How a Zeeman field on O1 polarizes the rest of maleic anhydride

Maleic anhydride, C₄H₂O₃, is the planar ring O–C(O)–CH–CH–C(O), numbered 1 to 5 in that order, with O6 on C2 and O7 on C5. The ring atoms lie on a circle in the yz plane, with z pointing from its centre to O1 and numbers increasing from +z towards +y, and outside bonds are radial. Its bonds, and their symmetric copies, are O1–C2 = 1.38, C2–C3 = 1.49, C3–C4 = 1.35, C2–O6 = 1.19 and C–H = 1.09 Å. Ĥ is the Coulomb Hamiltonian of 8 π electrons (42 more are frozen) in 7 orbitals: π₁² π₂² π₃² π₄² of Hartree–Fock (RHF) in cc-pVDZ, and the 3 virtual π combinations closest to the STO-3G space. Its rounded integrals define a finite-basis problem, not the continuum one. Energies are in Eh, with totals counted from E(RHF) = −377.255 Eh. The Fock levels are π₁ −0.701 (45% on O1), π₂ −0.579 (31% each on O6 and O7), π₃ −0.506 (44% on O1), π₄ −0.438 (39% each on C3 and C4), π₅ 0.097 (22% each on C3 and C4), π₆ 0.280 (30% each on C2 and C5) and π₇ 0.330 (27% each on C3 and C4). Percentages are uncertified weights of orbitals on atoms and, below, of vectors in excitations i → a of the RHF determinant (only the largest are listed).

ψ is the lowest of 254 ¹A₁ states (in C₂v), with energy E₀. Let O_b be the π spin S_z on atom b, in Löwdin-orthogonalized projections of the valence STO-3G functions. Adding −εO_a to Ĥ, where a is O1, changes ⟨O_b⟩ by εR_b to first order. Bound R_b, first when b is O6. Bounds are rounded outwards. Widths are taken from the printed bounds; other table entries, intermediate steps and diagnostics use unrounded values.

As an exception, the self-response's ratio to the uncoupled one comes from the printed numbers. Its range is rounded outwards.

R_b = 2⟨f|K⁻¹|g⟩, where K = Ĥ − E₀, and f and g are O_aψ and O_bψ, both triplets. An untimed diagonalization, then verified, supplies ψ and the gap in K ⪰ Δ for each symmetry in which f has a part:
symmetry | states | lowest state | Δ | f consists of | ‖f‖ | ‖g‖ | ⟨f, g⟩
³A₁ | 288 | 50% π₂ → π₅ | 0.273 | 46% π₃ → π₆ and 45% π₁ → π₆ | 0.2224 | 0.2661 | −0.0083

For any x and y, with residuals r = f − Kx and s = g − Ky, J = ⟨f, y⟩ + ⟨x, s⟩ is off by ⟨r|K⁻¹|s⟩. As ‖2K⁻¹ − 1/Δ‖ ≤ 1/Δ, R_b lies in 2J + (⟨r, s⟩ ± ‖r‖‖s‖)/Δ (Barnsley–Robinson). With x = y = 0 this is (−0.008306 ± 0.2224×0.2661)/0.273 ≈ [−0.25, 0.19]. Taking x = f/ω, with f's mean excitation energy ω = 0.525, and y likewise, gives −0.0717 + (0.0005895 ± 0.04261×0.05628)/0.273 ≈ [−0.079, −0.060]. Later rows make J stationary in larger spaces: the span of O_cψ over all atoms c, or excitations of the determinant. Widths are relative to the uncertified R_b = −0.0703.
x and y | dimension | ms | 2J | centre shift | ± | R_b | relative width | R_a
x = y = 0 | 0 | 0.9 | 0 | −0.03 | 0.217 | [−0.25, 0.19] | 626% | [0.00, 0.37]
x ∝ f, y ∝ g | 1 | 1 | −0.0717 | 0.0022 | 0.0088 | [−0.079, −0.060] | 27% | [0.188, 0.202]
span of all O_cψ | 3 | 1 | −0.0702 | −0.0006 | 0.0054 | [−0.077, −0.065] | 17% | [0.1925, 0.2007]
singles | 5 | 2 | −0.053 | −0.028 | 0.124 | [−0.21, 0.05] | 370% | [0.15, 0.32]
up to doubles | 45 | 2 | −0.054 | −0.028 | 0.114 | [−0.20, 0.04] | 341% | [0.16, 0.31]
up to triples | 153 | 2 | −0.0697 | −0.002 | 0.0078 | [−0.080, −0.063] | 24% | [0.194, 0.205]
up to quadruples | 249 | 3 | −0.0698 | −0.0017 | 0.0054 | [−0.077, −0.066] | 16% | [0.1947, 0.2010]
up to quintuples | 285 | 3 | −0.0702719 | 0.0000036 | 0.0000051 | [−0.070274, −0.070263] | 0.016% | [0.195474, 0.195511]

The 3 vectors made from the correlated ψ give an interval 20 times narrower than the 45 excitations of the determinant.

For all atoms, beside the uncertified sum over uncoupled RHF orbitals:
b | bonds from O1 | ⟨f, g⟩ | uncoupled | x ∝ f, y ∝ g | span of all O_cψ | up to quintuples | first of all the trial spaces to fix the sign
O1 | 0 | 0.0495 | 0.105 | [0.188, 0.202] | [0.1925, 0.2007] | [0.195474, 0.195511] | x ∝ f, y ∝ g
C2, C5 | 1 | −0.0150 | −0.026 | [−0.043, −0.007] | [−0.025, −0.013] | [−0.018790, −0.018764] | x ∝ f, y ∝ g
C3, C4 | 2 | −0.0014 | −0.006 | [−0.0124, −0.0059] | [−0.0108, −0.0068] | [−0.008703, −0.008699] | x ∝ f, y ∝ g
O6, O7 | 2 | −0.0083 | −0.021 | [−0.079, −0.060] | [−0.077, −0.065] | [−0.070274, −0.070263] | x ∝ f, y ∝ g

Alternation of the sign with the number of bonds provably fails at C3 and O6. By the best bounds on R_a, the self-response is 1.86 to 1.87 times the uncoupled one.